Is (t, t, μ⁻) bound?

With rounded mass ratios and Coulomb forces alone, (t, t, μ⁻) has masses 27, 27 and 1 and charges 1, 1 and −1. In the 3D continuum (ħ = 1),
H = p₁²/54 + p₂²/54 + p₃²/2 + 1/r₁₂ − 1/r₁₃ − 1/r₂₃.
E is the bottom of the spectrum at zero total momentum, with no exchange symmetry imposed.

Final and intermediate bounds are rounded outwards (lower ones down, upper ones up), with their coefficients rounded in the safe direction. Percentages come from the printed numbers.

1. The threshold. The atom 13 has reduced mass 27/28 and energy −27/56, so binding means E < −27/56 ≈ −0.48214.

2. One exponential. Any state's mean energy bounds E from above. Put r₁₂ = x + y, r₁₃ = x + z, r₂₃ = y + z, with volume r₁₂r₁₃r₂₃ dx dy dz. For the weight exp(−αx − βy − γz), let Π = αβγ. In units of 1/Π³, the overlap (the integral of 1) is 2(α + β + γ)(αβ + αγ + βγ) − 4Π, and the integral of 1/r₁₂ is 2α²β² + (α + β + γ)Π. By parts, ψ = e^(−F) has ⟨p²⟩ = ⟨∇²F⟩/2. Between two exponentials with exponents a, b and a′, b′ at a particle, its p² gives (a + b)(a′ + b′) − (ab′ + a′b)(1 − cos θ), with θ the angle there, and the integral of 1 − cos θ₁ is 4α²(β + γ). Take ψ = exp(−r₁₂/2 − 13r₂₃/2).
ψ² has (α, β, γ) = (1, 14, 13), Π = 182 and overlap 2·28·209 − 4·182 = 10976. 1/r₁₂ gives 2·14² + 5096 = 5488, 1/r₁₃ gives 2·13² + 5096 = 5434 and 1/r₂₃ gives 2·182² + 5096 = 71344.
Then p₁² gives (1/2)·5488 = 2744, p₂² gives (1/2)·5488 + (13/2)·71344 = 466480 and p₃² gives (13/2)·71344 = 463736. The kinetic energy is (1/54)·2744 + (1/54)·466480 + (1/2)·463736 = 721672/3 and the net attraction is −5488 + 5434 + 71344 = 71290.
Multiplying the exponents by λ gives ⟨H⟩ ≤ 21.9167λ² − 6.49508λ. At λ ≈ 0.1482, E ≤ −6.49508²/(4·21.9167) ≤ −0.48120. That is 0.20% above −27/56.

3. Two exponentials. Take ψ = φ + χ, with φ = exp(−r₁₂ − 9r₁₃ − 2r₂₃) and χ = exp(−r₁₂ − 2r₁₃ − 9r₂₃).
φ² has (α, β, γ) = (20, 6, 22), Π = 2640 and overlap 2·48·692 − 4·2640 = 55872. 1/r₁₂ gives 2·120² + 126720 = 155520, 1/r₁₃ gives 2·440² + 126720 = 513920 and 1/r₂₃ gives 2·132² + 126720 = 161568.
Then p₁² gives 155520 + 9·513920 = 4780800, p₂² gives 155520 + 2·161568 = 478656 and p₃² gives 9·513920 + 2·161568 = 4948416. The kinetic energy is (1/54)·4780800 + (1/54)·478656 + (1/2)·4948416 = 7714816/3 and the net attraction is −155520 + 513920 + 161568 = 519968.
φχ has (α, β, γ) = (13, 13, 22), Π = 3718 and overlap 2·48·741 − 4·3718 = 56264. 1/r₁₂ gives 2·169² + 178464 = 235586, 1/r₁₃ gives 2·286² + 178464 = 342056 and 1/r₂₃ gives 2·286² + 178464 = 342056. The three 1 − cos θ give 23660, 23660 and 50336.
Then p₁² gives 30·56264 − 11·23660 = 1427660, p₂² gives 30·56264 − 11·23660 = 1427660 and p₃² gives 121·56264 − 85·50336 = 2529384. The kinetic energy is (1/54)·1427660 + (1/54)·1427660 + (1/2)·2529384 = 35574344/27 and the net attraction is −235586 + 342056 + 342056 = 448526.
χ² mirrors φ², so φχ counts with the relative weight (120/169)³ ≈ 0.3580005. The sums are about 76014.540 for the norm, 3043295.4 for the kinetic energy and 680540.53 for the attraction.
Multiplying the exponents by λ gives ⟨H⟩ ≤ 40.0358λ² − 8.95276λ. At λ ≈ 0.1118, E ≤ −8.95276²/(4·40.0358) ≤ −0.50050.

Result: E ≤ −0.50050. The system is bound by at least 0.50050 − 27/56 ≥ 0.01835, or about 3.8% of the atom's binding energy, which step 2's state missed. A large basis gives −0.54505 (uncertified), so the proof finds about 29% of the binding.
Step 3's state has ⟨1/r₁₂⟩ ≤ 0.353, ⟨1/r₁₃⟩ ≈ 0.677 and ⟨1/r₂₃⟩ ≈ 0.677. So it stays below −27/56 while the coefficient of 1/r₁₂ is under 1 + 0.01835/0.353 ≥ 1.051.